Which operators carry a lower bound: 8 electrons in 6 orbitals of ketene with its C2–O bond stretched to 1.50 Å

Ketene (C₂H₂O, SMILES C=C=O, with its heavy atoms numbered from the left), with its C2–O bond stretched from 1.16 to 1.50 Å. It lies in the yz plane. Bond lengths in Å: C1–C2 1.29. We keep 8 electrons in 6 atom-centred combinations of RHF/6-31G orbitals, and freeze the other 14. They are 1 = s(O), 2 = py(C2), 3 = py(O), 4 = px(O), 5 = px(C1), 6 = px(C2).

Let a_p and b_p remove an up and a down electron from orbital p, and E_pq = a_p†a_q + b_p†b_q. Then H = Σ h_pq E_pq + ½ Σ (pq|rs) (E_pq E_rs − δ_qr E_ps) is defined by these rounded integrals, with h_pq = h_qp and (pq|rs) = (qp|rs) = (rs|pq). Any others are set to zero. That can drop small repulsion integrals. With that and the rounding, this H is only a model of the active space. Energies are in millihartree.
h11 = −4827, h22 = −2642, h33 = −4259, h44 = −4288, h55 = −1912, h66 = −2696, h23 = −31, h45 = −17, h46 = −54, h56 = −117
(11|11) = 830, (11|22) = 292, (11|33) = 750, (11|44) = 756, (11|55) = 174, (11|66) = 295, (22|22) = 610, (22|33) = 316, (22|44) = 310, (22|55) = 339, (22|66) = 562, (33|33) = 780, (33|44) = 707, (33|55) = 183, (33|66) = 314, (44|44) = 792, (44|55) = 182, (44|66) = 318, (55|55) = 613, (55|66) = 337, (66|66) = 645
(12|12) = 2, (13|13) = 143, (14|14) = 145, (16|16) = 2, (23|23) = 4, (25|25) = 2, (26|26) = 32, (34|34) = 39, (46|46) = 2, (56|56) = 5
(11|23) = −18, (11|45) = 9, (11|46) = −12, (11|56) = −6, (22|23) = −11, (22|46) = −6, (22|56) = −10, (33|23) = −15, (33|45) = 8, (33|46) = −7, (33|56) = −7, (44|23) = −13, (44|45) = 9, (44|46) = −9, (44|56) = −7, (55|23) = −10, (55|45) = 6, (55|46) = −6, (55|56) = −10, (66|23) = −11, (66|46) = −7, (66|56) = −9
(12|13) = −8, (14|15) = 2, (14|16) = −7, (23|46) = 2, (26|34) = 2

E₀ is the lowest energy of this finite-basis H for 8 electrons with total spin 0. ⟨H⟩ is linear in the moments γ_pq = ⟨E_pq⟩ and Γ(pq|rs) = ⟨E_pq E_rs⟩ − δ_qr γ_ps, the spin-free one- and two-electron reduced density matrices (RDMs). As H is real, we can take the state to be real, with γ_pq = γ_qp and Γ(pq|rs) = Γ(rs|pq) = Γ(qp|sr). Minimizing ⟨H⟩ over all values of the moments that meet a chosen set of necessary conditions is a semidefinite program, and gives a lower bound (the variational 2-RDM method, or bootstrap).

Our operators are the excitations E_pq, the triplet excitations M_pq = √6 b_p†a_q, the singlet pairs S_pq = b_q a_p + b_p a_q, the triplet pairs T_pq = √6 a_q a_p, the hole pairs S† and T†, and c_p = √2 a_p and c†. The square roots only clear fractions. Averaging a state over all directions of its spin leaves γ and Γ unchanged, so we always do so, for trial states too. Then γ and Γ determine the averages of our operators' products. Normal ordering gives
⟨E_pq†E_rs⟩ = δ_pr γ_qs + Γ(qp|rs)
⟨M_pq†M_rs⟩ = 3δ_pr γ_qs − Γ(qp|rs) − 2Γ(qs|rp)
⟨S_pq†S_rs⟩ = Γ(pr|qs) + Γ(ps|qr)

The N-representability conditions that we impose are:
- Sum rules, two for the number of electrons and one for the total spin: Σ γ_pp = 8, Σ_r Γ(pq|rr) = 7γ_pq and Σ_r Γ(pr|rq) = −2γ_pq.
- Box bounds: 0 ≤ γ_pp ≤ 2, 0 ≤ Γ(pp|qq) ≤ 4, and any other γ is within ±1 and Γ within ±2.
- ⟨A†A⟩ ≥ 0 for each single operator A above.
- The square O†O has ⟨O†O⟩ ≥ 0 for every real combination O of the operators in a chosen basis, so that their moment matrix ⟨A†B⟩ is positive semidefinite. It has a block for each type of operator, and the constant 1 counts as type E. Complete blocks give the P (S, T), Q (S†, T†) and G (E, M) conditions.

This H is small enough to diagonalize, so we do that first. To make a trial state, we take the main kets of the exact lowest state, and optimize and round their amplitudes. This trial state, which we don't normalize, gives an upper bound. In its kets, pq creates the singlet pair a_p†b_q† + a_q†b_p†, and pp creates a_p†b_p†.
ψ = 200|11 33 44 56⟩ + 146|11 33 44 55⟩ + 142|11 23 44 56⟩ + 121|11 33 44 66⟩ + 109|11 23 44 55⟩ − 83|11 33 45 66⟩ + 77|11 23 44 66⟩ + 68|11 33 46 55⟩ + 33|11 22 44 56⟩ + 27|11 22 44 55⟩ − 26|11 23 45 66⟩ + 23|11 23 46 55⟩ + 17|11 22 44 66⟩ + 13|11 33 55 66⟩ + 8|11 26 35 44⟩ − 6|11 22 33 44⟩ + 5|11 22 33 45⟩ − 4|11 22 45 66⟩ + 3|11 22 46 55⟩ + 3|11 23 55 66⟩ − 3|22 33 44 55⟩ − 3|22 33 44 56⟩
Its energy is U ≈ −17928.742, and its correlation energy, counted from the determinant of its most occupied natural orbitals, is 59. The orbitals hold 2.00, 0.48, 1.52, 1.89, 1.12 and 0.99 electrons. By the gap we mean U minus the lower bound, and by a gain or loss a rise or fall of the lower bound. We also use E₀ to judge our progress and decide when to stop.

We start with all 157 operators in the basis. The bound is then −17929.893, and the gap is 1.151. Adding the T1 and T2 conditions as well, ⟨O†O + OO†⟩ ≥ 0 for every cubic O, would leave 0.135. The question is which of our operators the bound needs, if we let the gap grow to a limit of about 7.3. Choices are made before rounding, and ties or very near ties are broken arbitrarily. Gains, losses and computed bounds follow from the rounded gaps, so a very small gain or loss shows as zero. Moments, matrix entries, weights and other diagnostics are each rounded from unrounded values, so they can disagree in the last digits, or show as zero when small. Numbers are computed in floating point unless they are called proved. Proved bounds are rounded outwards, and the windows between them come from the printed numbers, as do percentages. By the minimizer we mean the optimal moments, taken near their analytic centre if they aren't unique.

Leaving aside the smallest blocks:
block | operators | gap without it | gap with no other block
E | 37 | 31.2 | 73.2
M | 36 | 2.452 | 106.8
S | 21 | 1.807 | 763
S† | 21 | 9.42 | 275.5
T | 15 | 1.151 | 1252
T† | 15 | 6.73 | 1204

The dual solution is a certificate: it writes ⟨H⟩ as the bound plus nonnegative terms, such as weighted squares. A term's slack is its value in ψ, so the slacks add up to the gap and show where the bound, or ψ, falls short. In a tight certificate, an operator's square can therefore have a large weight only if the operator nearly annihilates ψ. A certificate's split into squares isn't unique, so squares that we quote in different places can come from different splits.

These are some of the certificate's main squares:
weight | operator | slack
254 | M55 + 0.95 M33 + 0.95 M22 + 0.94 M44 + … | 0.01
93 | S55† + 0.31 S56† + 0.23 S46† − 0.23 S66† + … | 0.07
79 | E66 + 0.71 E22 + 0.61 E32 − 0.68 + … | 0.13
71 | T24† − 0.39 T36† + 0.19 T35† + 0.16 T26† + … | 0.07
47 | E55 − 0.68 E33 + 0.66 E32 − 0.42 E56 + … | 0.04
36 | M66 − 0.87 M65 + 0.63 M44 + 0.54 M33 + … | 0.14
12 | S56 − 0.93 S55 − 0.49 S66 − 0.28 S45 + … | 0.06
The sum M22 + M33 is √6 times the spin-lowering operator of py(C2) and py(O) together, whose spins largely cancel: its square averages to 0.006 in ψ, against 1.4 for M33 alone.
The operator S55† + 0.9 S56† puts an electron into the bonding combination of px(C1) and px(C2), φ5 + 0.9φ6 (where φ_p is orbital p), which already holds 1.93 electrons. So its square averages to only 0.13 in ψ, against 0.41 for S55† alone.
To see why T24† and T36† go together, note that T24†|11 33 45 66⟩ = −T36†|11 23 44 56⟩. These kets have amplitudes −83 and 142 in ψ, so they cancel in T24† − 0.58 T36†. Its square averages to 0.0035 in ψ, against 0.30 for T24† alone.

We first remove the whole of blocks T, c and c†, which leaves a gap of 1.151. We then try removing each operator in turn, and drop the constant, E11, E12, E13, E14, E15, E16, E21, E31, E34, E41, E51, E61, M11, M12, M13, M14, M15, M16, M21, M24, M26, M31, M34, M41, M51, M61, M62, S11, S12, S13, S14, S15, S16, S24, S25, S26, S33, S34, S35, S36, S12†, S13†, S14†, S15† and S16†, which add little. That leaves a gap of 1.183. From here we remove one operator at a time. Removing an operator is like adding an infinite ε to its diagonal entry in the moment matrix. As ε grows, the bound falls at the rate Z, the operator's diagonal entry in the certificate's Gram matrix. But Z shrinks as other operators take over, at first over the range r = −Z/(dZ/dε). So Zr is a rough guide to the loss. It is usually too low, and far too low if the others can't take over fully. One extra solve gives Z and r for every operator, from the interior-point solver's Hessian on the central path at a barrier weight of gap/200. The first time, we try every removal by solving again. After that we try the four with the least Zr, five at random, and those that lost least when last tried. We take the one that loses least, and the tables show it with a random sample of the others that we tried.

Next we remove these, with the gap after each: M52 → 1.194; M53 → 1.196; M25 → 1.205; M35 → 1.208; M36 → 1.213; M43 → 1.218; M42 → 1.218; M63 → 1.218; M23 → 1.227.

With 75 operators left, the gap is 1.227. We try 11 removals, and show 8.
operator | Z | r | Zr | loss
E24 | 0.040 | 0.37 | 0.015 | 0.019
E43 | 9.2 | 0.0033 | 0.030 | 0.054
E44 | 28 | 0.019 | 0.53 | 1.098
E52 | 12 | 0.030 | 0.36 | 0.278
M64 | 0.68 | 0.10 | 0.068 | 0.110
S45 | 0.69 | 0.059 | 0.041 | 0.039
T12† | 34 | 0.00041 | 0.014 | 1.482
T16† | 11 | 0.0012 | 0.013 | 0.825
We remove E24, which moves an electron from px(O) to py(C2).

With 74 operators left, the gap is 1.246. We try 14 removals, and show 6.
operator | Z | r | Zr | loss
E43 | 6.8 | 0.0031 | 0.021 | 0.041
E64 | 2.9 | 0.065 | 0.19 | 0.360
E66 | 66 | 0.025 | 1.7 | 8.16
S45 | 0.65 | 0.058 | 0.038 | 0.027
T12† | 35 | 0.00041 | 0.014 | 1.722
T16† | 11 | 0.0013 | 0.014 | 0.845
We remove S45, which takes a singlet pair from px(O) and px(C1). That makes E55 matter more: its loss rises from 2.08 to 2.79.
The new minimizer has Γ(55|55) = 0.438 (0.443 in ψ). For A = S55, B = S56, C = S66 and D = S45,
⟨A†A⟩ = 2Γ(55|55) = 0.8757
⟨A†B⟩ = 2Γ(55|56) = 1.03227, ⟨B†B⟩ = Γ(55|66) + Γ(56|65) = 1.3311
⟨A†C⟩ = 2Γ(56|56) = 0.5341, ⟨B†C⟩ = 2Γ(56|66) = 0.8186, ⟨C†C⟩ = 2Γ(66|66) = 0.669
⟨A†D⟩ = 2Γ(45|55) = −0.3321, ⟨B†D⟩ = Γ(45|56) + Γ(46|55) = −0.0621, ⟨C†D⟩ = 2Γ(46|56) = 0.278, ⟨D†D⟩ = Γ(44|55) + Γ(45|54) = 1.135
So O = A − 0.93B + 0.27C + 0.18D has ⟨O†O⟩ = −0.0019, against 0.0085 in ψ.

With 73 operators left, the gap is 1.273. We try 10 removals, and show 8.
operator | Z | r | Zr | loss
E43 | 6.9 | 0.0036 | 0.025 | 0.047
E56 | 28 | 0.030 | 0.84 | 1.265
M56 | 12 | 0.012 | 0.14 | 0.207
S55 | 0.59 | 0.013 | 0.008 | 0.042
S56 | 1.0 | 0.013 | 0.013 | 0.496
S35† | 11 | 0.023 | 0.25 | 0.225
T15† | 10 | 0.00082 | 0.008 | 0.068
T16† | 12 | 0.0012 | 0.014 | 0.961
We remove S55, which takes a singlet pair from px(C1). That makes E55 matter more: its loss rises from 2.79 to 8.21.
The new minimizer has Γ(25|26) = −0.035 (−0.012 in ψ; coefficient 0 in ⟨H⟩). For A = S22, B = S55, C = S56 and D = S23,
⟨A†A⟩ = 2Γ(22|22) = 0.055
⟨A†B⟩ = 2Γ(25|25) = −0.015, ⟨B†B⟩ = 2Γ(55|55) = 0.876
⟨A†C⟩ = 2Γ(25|26) = −0.070, ⟨B†C⟩ = 2Γ(55|56) = 1.032, ⟨C†C⟩ = Γ(55|66) + Γ(56|65) = 1.331
⟨A†D⟩ = 2Γ(22|23) = 0.207, ⟨B†D⟩ = 2Γ(25|35) = 0.010, ⟨C†D⟩ = Γ(25|36) + Γ(26|35) = 0.046, ⟨D†D⟩ = Γ(22|33) + Γ(23|32) = 0.90
So O = A − 0.4B + 0.4C − 0.2D has ⟨O†O⟩ = −0.019, against 0.018 in ψ.

With 72 operators left, the gap is 1.315. We try 10 removals, and show 5.
operator | Z | r | Zr | loss
E43 | 7.5 | 0.0039 | 0.029 | 0.061
M65 | 20 | 0.010 | 0.20 | 0.208
S44 | 0.0069 | 2.0 | 0.014 | 0.021
S25† | 1.7 | 0.047 | 0.080 | 0.147
T12† | 37 | 0.00040 | 0.015 | 1.95
We remove S44, which takes a singlet pair from px(O).

Next we remove these, with the gap after each: T15† → 1.391; E43 → 1.423.

With 69 operators left, the gap is 1.423. We try 13 removals, and show 8.
operator | Z | r | Zr | loss
E36 | 1.5 | 0.023 | 0.035 | 0.054
E52 | 11 | 0.060 | 0.66 | 0.640
M45 | 7.9 | 0.012 | 0.095 | 0.175
M64 | 0.80 | 0.10 | 0.080 | 0.118
S56† | 18 | 0.014 | 0.25 | 0.567
T12† | 36 | 0.00046 | 0.017 | 2.11
T13† | 137 | 0.00013 | 0.018 | 2.11
T23† | 55 | 0.00034 | 0.019 | 0.142
We remove E36, which moves an electron from px(C2) to py(O).
The new minimizer has Γ(25|36) = 0.039 (0.008 in ψ; coefficient 0 in ⟨H⟩) and Γ(35|53) = −0.901 (−0.876 in ψ; coefficient 0 in ⟨H⟩). For A = E52, B = E35, C = E36 and D = E53,
⟨A†A⟩ = γ22 + Γ(25|52) = 0.2668
⟨A†B⟩ = Γ(25|35) = −0.0056, ⟨B†B⟩ = γ55 + Γ(35|53) = 0.216
⟨A†C⟩ = Γ(25|36) = 0.0394, ⟨B†C⟩ = γ56 + Γ(35|63) = 0.2195, ⟨C†C⟩ = γ66 + Γ(36|63) = 0.276
⟨A†D⟩ = γ23 + Γ(25|53) = 0.3797, ⟨B†D⟩ = Γ(35|35) = 0.0007, ⟨C†D⟩ = Γ(35|36) = −0.0082, ⟨D†D⟩ = γ33 + Γ(35|53) = 0.622
So O = A + 0.8B − 0.8C − 0.6D has ⟨O†O⟩ = −0.012, against 0.063 in ψ.

With 68 operators left, the gap is 1.477. We try 18 removals, and show 5.
operator | Z | r | Zr | loss
E25 | 0.36 | 0.16 | 0.058 | 0.119
E35 | 1.3 | 0.048 | 0.062 | 0.165
M64 | 0.82 | 0.11 | 0.090 | 0.132
S45† | 4.8 | 0.0074 | 0.036 | 8.12
T16† | 13 | 0.0013 | 0.017 | 1.372
We remove E25, which moves an electron from px(C1) to py(C2).
The new minimizer has Γ(26|35) = 0.04 (0.01 in ψ; coefficient 0 in ⟨H⟩) and Γ(24|25) = 0.013 (−0.006 in ψ; coefficient 0 in ⟨H⟩). For A = E42, B = E35, C = E62 and D = E25,
⟨A†A⟩ = γ22 + Γ(24|42) = 0.01297
⟨A†B⟩ = Γ(24|35) = −0.0043, ⟨B†B⟩ = γ55 + Γ(35|53) = 0.2167
⟨A†C⟩ = Γ(24|62) = −0.0480, ⟨B†C⟩ = Γ(26|35) = 0.0447, ⟨C†C⟩ = γ22 + Γ(26|62) = 0.2072
⟨A†D⟩ = Γ(24|25) = 0.0132, ⟨B†D⟩ = Γ(25|53) = −0.4053, ⟨C†D⟩ = Γ(25|26) = −0.0256, ⟨D†D⟩ = γ55 + Γ(25|52) = 0.902
So O = A − 0.3B + 0.3C − 0.14D has ⟨O†O⟩ = −0.0011, against 0.0051 in ψ.

With 67 operators left, the gap is 1.596. We try 12 removals, and show 7.
operator | Z | r | Zr | loss
E42 | 6.2 | 0.0048 | 0.030 | 0.051
M54 | 1.1 | 0.11 | 0.12 | 0.139
S33† | 98 | 0.038 | 3.7 | 370
S34† | 211 | 0.032 | 6.8 | 3.87
S56† | 18 | 0.016 | 0.29 | 0.733
S66† | 15 | 0.0064 | 0.10 | 4.96
T12† | 37 | 0.00049 | 0.018 | 2.14
We remove E42, which moves an electron from py(C2) to px(O).
The new minimizer has Γ(24|35) = −0.011 (0.004 in ψ; coefficient 0 in ⟨H⟩) and Γ(24|26) = −0.024 (−0.008 in ψ; coefficient 0 in ⟨H⟩). For A = E42, B = E35, C = E26 and D = E53,
⟨A†A⟩ = γ22 + Γ(24|42) = 0.0133
⟨A†B⟩ = Γ(24|35) = −0.0115, ⟨B†B⟩ = γ55 + Γ(35|53) = 0.215
⟨A†C⟩ = Γ(24|26) = −0.024, ⟨B†C⟩ = Γ(26|53) = −0.331, ⟨C†C⟩ = γ66 + Γ(26|62) = 0.72
⟨A†D⟩ = Γ(24|53) = 0.076, ⟨B†D⟩ = Γ(35|35) = 0.002, ⟨C†D⟩ = Γ(26|35) = 0.05, ⟨D†D⟩ = γ33 + Γ(35|53) = 0.62
So O = A + 0.4B + 0.2C − 0.1D has ⟨O†O⟩ = −0.0064, against 0.016 in ψ.

Next we remove M64, which leaves a gap of 1.747.

With 65 operators left, the gap is 1.747. We try 15 removals, and show 9.
operator | Z | r | Zr | loss
E54 | 3.7 | 0.081 | 0.30 | 0.624
M45 | 5.1 | 0.0088 | 0.045 | 0.115
M54 | 0.13 | 0.26 | 0.034 | 0.027
M65 | 17 | 0.022 | 0.37 | 0.184
S56 | 0.59 | 0.17 | 0.10 | 0.929
T12† | 37 | 0.00055 | 0.020 | 2.30
T13† | 139 | 0.00016 | 0.022 | 2.30
T23† | 52 | 0.00034 | 0.018 | 7.97
T25† | 1.5 | 0.12 | 0.18 | 0.464
We remove M54, which moves an electron from px(O) to px(C1) and flips its spin. That makes M55 matter more: its loss rises from 0.618 to 1.32.

Next we remove M56, which leaves a gap of 1.822.

With 63 operators left, the gap is 1.822. We try 22 removals, and show 7.
operator | Z | r | Zr | loss
E35 | 1.5 | 0.073 | 0.11 | 0.239
M65 | 14 | 0.035 | 0.49 | 7.16
S23 | 0.48 | 0.25 | 0.12 | 0.167
S24† | 14 | 0.0076 | 0.11 | 1.77
S26† | 3.6 | 0.043 | 0.15 | 0.776
S45† | 15 | 0.016 | 0.24 | 8.87
T23† | 52 | 0.00035 | 0.018 | 7.95
We remove S23, which takes a singlet pair from py(C2) and py(O).
The new minimizer has Γ(26|26) = −0.044 (−0.012 in ψ; coefficient 32 in ⟨H⟩). For A = S22, B = S66, C = S23 and D = S56,
⟨A†A⟩ = 2Γ(22|22) = 0.056
⟨A†B⟩ = 2Γ(26|26) = −0.087, ⟨B†B⟩ = 2Γ(66|66) = 0.67
⟨A†C⟩ = 2Γ(22|23) = 0.211, ⟨B†C⟩ = 2Γ(26|36) = 0.020, ⟨C†C⟩ = Γ(22|33) + Γ(23|32) = 0.91
⟨A†D⟩ = 2Γ(25|26) = −0.041, ⟨B†D⟩ = 2Γ(56|66) = 0.82, ⟨C†D⟩ = Γ(25|36) + Γ(26|35) = 0.07, ⟨D†D⟩ = Γ(55|66) + Γ(56|65) = 1.33
So O = A + 0.3B − 0.2C − 0.15D has ⟨O†O⟩ = −0.014, against 0.012 in ψ.

Next we remove these, with the gap after each: M45 → 2.364; T56† → 2.753; E64 → 2.956; E35 → 3.55.

With 58 operators left, the gap is 3.55. We try 18 removals, and show 6.
operator | Z | r | Zr | loss
E54 | 1.7 | 0.32 | 0.54 | 1.20
M44 | 43 | 0.0010 | 0.043 | 0.87
S46 | 1.4 | 0.36 | 0.50 | 1.06
T16† | 23 | 0.0015 | 0.035 | 2.03
T23† | 50 | 0.00071 | 0.036 | 7.95
T45† | 7.7 | 0.052 | 0.40 | 1.05
We remove M44, which flips the spin in px(O).
The new minimizer has Γ(46|66) = 0.212 (0.192 in ψ; coefficient −14 in ⟨H⟩) and Γ(44|46) = 0.323 (0.300 in ψ; coefficient −18 in ⟨H⟩). For A = M46, B = M66, C = M44 and D = M55,
⟨A†A⟩ = 3γ66 − 2Γ(44|66) − Γ(46|64) = 0.223
⟨A†B⟩ = −3Γ(46|66) = −0.636, ⟨B†B⟩ = 3γ66 − 3Γ(66|66) = 1.936
⟨A†C⟩ = 3γ46 − 3Γ(44|46) = 0.016, ⟨B†C⟩ = −Γ(44|66) − 2Γ(46|64) = −0.146, ⟨C†C⟩ = 3γ44 − 3Γ(44|44) = 0.37
⟨A†D⟩ = −2Γ(45|56) − Γ(46|55) = 0.554, ⟨B†D⟩ = −Γ(55|66) − 2Γ(56|65) = −1.817, ⟨C†D⟩ = −Γ(44|55) − 2Γ(45|54) = −0.203, ⟨D†D⟩ = 3γ55 − 3Γ(55|55) = 2.04
So O = A + B + 0.7C + 0.7D has ⟨O†O⟩ = −0.081, against 0.030 in ψ.

Next we remove S25†, which leaves a gap of 5.07.

With 56 operators left, the gap is 5.07. We try 13 removals, and show 9.
operator | Z | r | Zr | loss
E26 | 1.1 | 0.79 | 0.87 | 1.30
E45 | 5.2 | 0.025 | 0.13 | 3.06
S22 | 2.4 | 0.051 | 0.12 | 5.32
S35† | 4.7 | 0.040 | 0.19 | 0.62
T12† | 37 | 0.0013 | 0.048 | 2.50
T23† | 49 | 0.0010 | 0.049 | 7.96
T25† | 0.38 | 0.11 | 0.042 | 8.09
T35† | 0.72 | 0.083 | 0.060 | 0.38
T45† | 3.5 | 0.021 | 0.074 | 0.45
We remove T35†, which puts a triplet pair into py(O) and px(C1). That makes E44 matter more: its loss rises from 2.63 to 3.95.

With 55 operators left, the gap is 5.45. We try 12 removals, and show 6.
operator | Z | r | Zr | loss
E63 | 4.2 | 0.092 | 0.39 | 0.66
S22 | 2.2 | 0.053 | 0.12 | 5.07
S26† | 0.73 | 0.063 | 0.046 | 0.73
S36† | 7.6 | 0.042 | 0.32 | 4.16
T12† | 37 | 0.0014 | 0.052 | 2.50
T45† | 5.0 | 0.020 | 0.10 | 0.65
We remove T45†, which puts a triplet pair into px(O) and px(C1).

With 54 operators left, the gap is 6.10. We try 10 removals, and show 6.
operator | Z | r | Zr | loss
E54 | 2.7 | 0.46 | 1.2 | 2.78
E63 | 3.2 | 0.087 | 0.28 | 0.51
M33 | 5.8 | 0.055 | 0.32 | 1.07
S46 | 2.9 | 0.49 | 1.4 | 1.91
S23† | 14 | 0.49 | 6.9 | 49.4
T25† | 0.23 | 0.38 | 0.087 | 7.77
We remove E63, which moves an electron from py(O) to px(C2).

Next we remove E53, which leaves a gap of 7.08.

Every removal that we try now would take the gap past our limit, so we stop. A check of all the removals shows that the cheapest, of M33, would raise it to 7.70. We end with these 52 operators, for which the bound is −17935.82 and the gap is 7.08:
Block E: E22, E23, E26, E32, E33, E44, E45, E46, E52, E54, E55, E56, E62, E65, E66
Block M: M22, M32, M33, M46, M55, M65, M66
Block S: S22, S46, S56, S66
Block S†: all but S12†, S13†, S14†, S15†, S16† and S25†
Block T†: all but T15†, T35†, T45† and T56†

Losses don't add. Two operators that can stand in for each other lose more together than the sum, and two that need each other lose less. We try a random 40 of the 774 pairs that share an orbital or a block. These are the three that lose most relative to the sum, the two that lose least, and two more at random:
A | B | without A | without B | without both
E32 | M22 | 13.79 | 5.12 | 41.1
E44 | E46 | 4.33 | 8.12 | 19.97
E54 | S24† | 2.75 | 6.32 | 14.19
M55 | M65 | 5.66 | 7.04 | 8.06
M65 | S46 | 7.04 | 1.68 | 10.50
S34† | T24† | 23.3 | 12.76 | 27.5
S36† | T34† | 4.46 | 14.96 | 16.75

The sum-of-squares certificate for the conditions that we chose, rounded to rational numbers and verified in exact arithmetic, proves E₀ ≥ −17935.83. These are some of its main squares:
weight | operator | slack
114 | E55 − 0.44 E56 + 0.43 E65 − 0.36 E33 + … | 0.6
63 | E32 + 0.99 E22 − 0.71 E33 + 0.65 E66 + … | 0.8
61 | S55† + 0.64 S56† − 0.24 S45† + 0.22 S66† + … | 0.1
53 | T24† − 0.49 T36† + 0.15 T26† + 0.04 T25† | 0.2
31 | M65 + 0.86 M55 + 0.18 M22 + 0.13 M66 + … | 0.5
16 | S66 − 0.57 S56 − 0.38 S46 + 0.29 S22 | 0.6
The operator E55 − 1.1 E56 takes an electron from the antibonding combination of px(C1) and px(C2), φ5 − 1.1φ6, which holds only 0.18 electrons. So its square averages to only 0.31 in ψ, against 1.6 for E55 alone.

With the trial state, we have proved −17935.83 ≤ E₀ ≤ −17928.74, a window of 7.09, or 12% of ψ's correlation energy. Our earlier diagonalization gave E₀ ≈ −17928.87, so the lower bound is off by 6.96 and the upper by 0.13.